Band minimum with Rashba spin–orbit coupling, in a rectangular lattice with plane group p2mg

A spin-½ particle in the infinite plane has H = p² + 1.5 p₁σy − 1.5 p₂σx + V, where p₁ and p₂ are the components of −i∇ along ∇x and across it (on the side of ∇y), and

V = 0.4 C₁ − 0.6 C₂
C₁ = cos y
C₂ = sin x sin y

The coordinates are the phases bᵢ·r of the cell's reciprocal basis, so ∇² = ∂x² + 0.5∂y², with energies in units of ħ²b₁²/2m. Reciprocal vectors G = (h, j) have integer entries, and |G|² = h² + 0.5j². Bound its least energy E₁ over all Bloch vectors.

Bounds are rounded outwards (lower ones down, upper ones up), and squared distances are rounded up. Percentages come from the printed numbers.

Term by term V ≥ −(0.4×1 + 0.6×1) = −1, and subdividing the cell proves V ≥ v = −0.722. First bound E₀, the least energy of p² + V, whose eigenfunction is positive and so fully symmetric.

function | t = p² | mean square
f₁ = 1 | 0 | 1
f₂ = cos y | 0.5 | 1/2
f₃ = sin x sin y | 1.5 | 1/4
f₄ = cos 2y | 2 | 1/2
f₅ = sin x sin 2y | 3 | 1/4

C₁f₁ = f₂
C₂f₁ = f₃
Vf₁ = 0.4 f₂ − 0.6 f₃
C₁f₂ = (1/2) f₁ + (1/2) f₄
C₂f₂ = (1/2) f₅
Vf₂ = 0.2 f₁ + 0.2 f₄ − 0.3 f₅

Orthogonal to f₁ and f₂, p² + V ≥ t + v ≥ 1.5 − 0.722 = 0.778. So E = −0.212 is a lower bound if the Schur complement of p² + V − E on f₁ and f₂ is nonnegative. Each other function lowers that by at most the product of its couplings over t + v − E, which leaves [[a, b], [b, c]], with
a = 0.212 − 0.09/0.99 ≥ 0.121
c = 0.356 − 0.02/1.49 − 0.0225/2.49 ≥ 0.3335
b = 0.2
As a > 0 and ac ≥ b², E₀ ≥ −0.212. From above, f₁ + u f₂ has energy (0.4 u + 0.25 u²)/(1 + 0.5 u²), and u = −0.64 gives E₀ ≤ −0.127. More functions give −0.1782 ≤ E₀ ≤ −0.1781.

Without V the least energy is min [p² − 1.5 |p|] = −0.5625, so E₁ ≥ −1.285. Multiplying the minimizing spinor plane wave by that eigenfunction gives E₁ ≤ E₀ − 0.5625 ≤ −0.740. Completing squares, H = (p₁ + 0.75σy)² + (p₂ − 0.75σx)² − 1.125 + V. A gauge field, even a matrix one, can't bring the kinetic energy below that of the spinor's modulus, so this diamagnetic inequality gives E₁ ≥ E₀ − 1.125 ≥ −1.304. Or give a share s of p² to the spin terms and the rest to V, and add the two parts' least energies. These rows include the best of s = 0.1, 0.2, …, 0.9:

s | spin part ≥ | lattice part ≥ | E₁ ≥
0.7 | −0.804 | −0.332 | −1.136
0.9 | −0.625 | −0.458 | −1.083

V's symmetries, with the spin turned to match, and time reversal leave 1/4 of the zone, a quadrilateral with corners Γ = (0, 0), Y = (0, 1/2), X = (1/2, 0) and S = (1/2, 1/2). Keep 86 spinor waves, and use H ≥ p² − 1.5 |p| − 0.722 on the rest, with |p| ≥ |G| − max |k|, in a Schur complement at energy 0.4, to get a lower matrix. Cut the domain into cells, and let μ be the lower matrix's least eigenvalue at k, which is at most the lowest band there. For any point c, μ − |k − c|² is concave in k, so its least value at the corners bounds the whole cell. With rounded entries, eight triangles give E₁ ≥ −0.905:

corners | μ there | c | squared distance to c | least difference
Γ, Y, (1/4, 1/4) | −0.851, −0.843, −0.890 | (0.15, 0.23) | 0.049, 0.059, 0.011 | −0.902
Γ, (1/4, 0), (1/4, 1/4) | −0.851, −0.891, −0.890 | (0.21, 0.12) | 0.052, 0.009, 0.011 | −0.903
(1/4, 0), (3/8, 1/8), (1/4, 1/4) | −0.891, −0.887, −0.890 | (0.27, 0.12) | 0.008, 0.012, 0.009 | −0.899
(1/4, 0), X, (3/8, 1/8) | −0.891, −0.866, −0.887 | (0.32, 0.01) | 0.005, 0.033, 0.010 | −0.899
(1/4, 1/4), Y, (1/4, 1/2) | −0.890, −0.843, −0.889 | (0.22, 0.37) | 0.009, 0.057, 0.010 | −0.900
(1/4, 1/4), (1/4, 1/2), S | −0.890, −0.889, −0.865 | (0.33, 0.37) | 0.014, 0.015, 0.038 | −0.904
(1/4, 1/4), X, (1/2, 1/4) | −0.890, −0.866, −0.865 | (0.34, 0.16) | 0.013, 0.039, 0.030 | −0.905
(1/4, 1/4), (1/2, 1/4), S | −0.890, −0.865, −0.865 | (0.34, 0.34) | 0.013, 0.030, 0.039 | −0.904

Ritz's value at (9/32, 0), found by the bisection below, gives E₁ ≤ −0.89103. The slack is the distance to the best upper bound, as a share of E₀ − E₁ ≈ 0.713. Now bisect the worst cell repeatedly, each half keeping its parent's bound if that is better. Here the corner values and distances aren't rounded.

method | E₁ ≥ | slack | time
diamagnetic | −1.304 | 58% | –
sharing, s = 0.9 | −1.083 | 27% | –
two triangles | −0.952 | 8.6% | 13 ms
eight triangles | −0.903 | 1.7% | 75 ms
30 triangles | −0.8935 | 0.35% | 0.3 s
120 triangles | −0.89121 | 0.025% | 1.0 s

So −0.89121 ≤ E₁ ≤ −0.89103. At Γ the band is at least −0.851, so the minimum isn't there. The spin terms gain between 1.26 and 1.27 times what they do without V. At other couplings:

spin–orbit terms times | E₀ − E₁ | without V | a near-best k
0.5 | [0.209, 0.210] | 0.141 | (0.30, 0.50)
1 | [0.712, 0.714] | 0.563 | (0.28, 0)
1.5 | [1.469, 1.470] | 1.266 | (0.06, 0.50)